Cutting a C₂₁H₁₃ radical with one pentagon, three hexagons and one heptagon into fragments: lower bounds in the Hubbard model

The molecule is C₂₁H₁₃, with the SMILES [CH]1C=C2c3ccccc3C=Cc3c2c1cc1ccccc31. Its 21 carbons, numbered in that order, have one π orbital each, and the 25 bonds are 1–2–…–21, 1–14, 3–13, 4–9, 12–21 and 16–21. The Hamiltonian is H = −t Σ hᵢⱼ + U Σ nᵢ↑nᵢ↓, where hᵢⱼ = Σσ (c†ᵢσ cⱼσ + h.c.) hops along a bond. Here t = 1 and U = 2, so energies are in units of t.

We bound E₀, the lowest energy of this finite lattice model with 21 π electrons, using interacting pieces of at most seven atoms.

Bounds are rounded outwards (lower ones down, upper ones up), unless marked “about”. Gaps and percentages come from the printed numbers.

From above, the best determinant found gives −18.690 and a matrix-product state of bond dimension 300 gives E₀ ≤ −19.970, with a hopping energy of −27.8. For a lower bound, put xᵢ = nᵢ − 1 and qᵢ = xᵢ²/2. Since Σxᵢ = 0, the on-site terms equal 2Σqᵢ, and any multiple μΣxᵢ can be subtracted. If H is cut into pieces, E₀ is at least the sum of their lowest eigenvalues, each taken over all electron numbers N and spins S (Anderson's bound).

Start with the pentagons, hexagons and heptagons. Each term is shared equally among those of the five pieces that contain it. Here μ = 0. Like pieces share a row.

piece | how many | N, S | energy ≥
−(h₁₂ + h₁,₁₄ + h₂₃) − (1/2)(h₃,₁₃ + h₁₃,₁₄) + 2(q₁ + q₂) + q₃ + q₁₄ + (2/3)q₁₃ | 1 | 6, 0 | −3.677
−(h₃₄ + h₉,₁₀ + h₁₀,₁₁ + h₁₁,₁₂) − (1/2)(h₃,₁₃ + h₄₉ + h₁₂,₁₃) + q₃ + q₄ + q₉ + q₁₂ + 2(q₁₀ + q₁₁) + (2/3)q₁₃ | 1 | 7, 1/2 | −5.276
−(h₄₅ + h₅₆ + h₆₇ + h₇₈ + h₈₉) − (1/2)h₄₉ + q₄ + q₉ + 2(q₅ + q₆ + q₇ + q₈) | 2 | 6, 0 | −5.221
−(1/2)(h₁₂,₁₃ + h₁₃,₁₄ + h₁₆,₂₁) − (h₁₂,₂₁ + h₁₄,₁₅ + h₁₅,₁₆) + q₁₂ + q₁₄ + q₁₆ + q₂₁ + (2/3)q₁₃ + 2q₁₅ | 1 | 6, 0 | −4.639

So E₀ ≥ −3.677 − 5.276 − 2×5.221 − 4.639 = −24.034. The pieces' ground states disagree: ⟨h₄₉⟩ is 0.50 in {3, 4, 9, 10, 11, 12, 13} but 0.97 in {4, 5, 6, 7, 8, 9} (the trial state has 1.03), and ⟨q₁₃⟩ is 0.121 in {3, 4, 9, 10, 11, 12, 13} but 0.268 in {1, 2, 3, 13, 14} (the trial state has 0.196). Moving a little of a term to the piece where it contributes the higher energy raises the sum.

The next table tunes the shares, then adds a free-electron piece that spans the whole graph (its minimum is −Σ|one-electron levels|), and then lets overlapping pieces trade terms Sᵢ·Sⱼ, xᵢxⱼ and longer hops that cancel in the sum. Each entry has its own tuned μ.

pieces | how many | atoms in each | equal | tuned | free piece | trades | gap/hopping energy | seconds
bonds | 25 | 2 | −40.62 | −40.60 | −26.64 | −26.64 | 24% | 4.8
stars (an atom and its neighbours) | 21 | 3–4 | −25.11 | −23.20 | −22.92 | −22.84 | 10% | 8.4
connected triples | 37 | 3 | −27.83 | −26.41 | −23.83 | −23.72 | 13% | 21
pentagons, hexagons and heptagons | 5 | 5–7 | −24.02 | −23.77 | −22.33 | −22.12 | 7.7% | 67
connected sets of four | 64 | 4 | −28.19 | −23.02 | −22.69 | −21.80 | 6.6% | 180
bonds with all their neighbours | 25 | 4–6 | −25.24 | −22.82 | −22.50 | −21.06 | 3.9% | 140

For the bonds with all their neighbours, the three steps remove 46%, 6% and 27% of the equal shares' gap. The connected sets of four end above the pentagons, hexagons and heptagons, although the latter have up to seven atoms. Without the free piece, the tuned bonds do worse than simply dropping U, which gives about −29.13.

Here is a whole certificate on the pentagons, hexagons and heptagons, with the shares from the column “free piece” rounded. Here μ = −0.1. A piece's slack is its mean in the trial state less its bound.

piece | copies | N, S | energy ≥ | slack
−0.8h₁₂ − 0.6(h₁,₁₄ + h₂₃) − 0.4(h₃,₁₃ + h₁₃,₁₄) + 2(q₁ + q₂) + 1.5q₃ + 0.9q₁₃ + 1.2q₁₄ + 0.1(x₃ + x₁₃ + x₁₄) | 1 | 5, 1/2 | −1.905 | 0.316
−0.2(h₃₄ + h₃,₁₃) − 0.3(h₄₉ + h₁₂,₁₃) − 0.6(h₉,₁₀ + h₁₁,₁₂) − 0.8h₁₀,₁₁ + 0.5q₃ + 1.1(q₄ + q₉) + 2(q₁₀ + q₁₁) + 1.6q₁₂ + 0.7q₁₃ + 0.2(x₁₀ + x₁₁) | 1 | 7, 1/2 | −2.079 | 0.499
−0.4h₄₅ − 0.1h₄₉ − 0.9(h₅₆ + h₆₇ + h₇₈) − 0.5h₈₉ + 0.9(q₄ + q₉) + 2(q₅ + q₆ + q₇ + q₈) + 0.1(x₄ + x₅ + x₇ + x₈) + 0.2(x₆ + x₉) | 1 | 6, 0 | −2.978 | 0.226
−0.1(h₁₂,₁₃ + h₁₂,₂₁) − 0.2(h₁₃,₁₄ + h₁₆,₂₁) − 0.5h₁₄,₁₅ − 0.4h₁₅,₁₆ + 0.4(q₁₂ + q₁₃) + 0.8q₁₄ + 2q₁₅ + 0.9q₁₆ + 0.6q₂₁ + 0.1(x₁₂ + x₁₅) | 1 | 6, 0 | −1.052 | 0.387
−0.5(h₁₆,₁₇ + h₂₀,₂₁) − 0.2h₁₆,₂₁ − 0.9(h₁₇,₁₈ + h₁₈,₁₉) − 0.8h₁₉,₂₀ + 1.1q₁₆ + 2(q₁₇ + q₁₈ + q₁₉ + q₂₀) + 1.4q₂₁ + 0.1(x₁₆ + x₁₇ + x₁₈ + x₁₉ + x₂₀ + x₂₁) | 1 | 6, 0 | −2.978 | 0.296
−0.2(h₁₂ + h₁₀,₁₁ + h₁₉,₂₀) − 0.4(h₁,₁₄ + h₂₃ + h₃,₁₃ + h₉,₁₀ + h₁₁,₁₂ + h₁₃,₁₄) − 0.8h₃₄ − 0.6(h₄₅ + h₄₉ + h₁₂,₁₃ + h₁₅,₁₆ + h₁₆,₂₁) − 0.1(h₅₆ + h₆₇ + h₇₈ + h₁₇,₁₈ + h₁₈,₁₉) − 0.5(h₈₉ + h₁₄,₁₅ + h₁₆,₁₇ + h₂₀,₂₁) − 0.9h₁₂,₂₁ + 0.1(x₁ + x₂) − 0.1(x₆ + x₉ + x₁₀ + x₁₁) | 1 | free | −11.504 | 0.802

So E₀ ≥ −1.905 − 2.079 − 2.978 − 1.052 − 2.978 − 11.504 = −22.496. The slacks add up to 2.526, which is this certificate's gap, and 32% of that lies in the free piece. The best entry in the table of all the cuts gives −21.06 ≤ E₀ ≤ −19.970.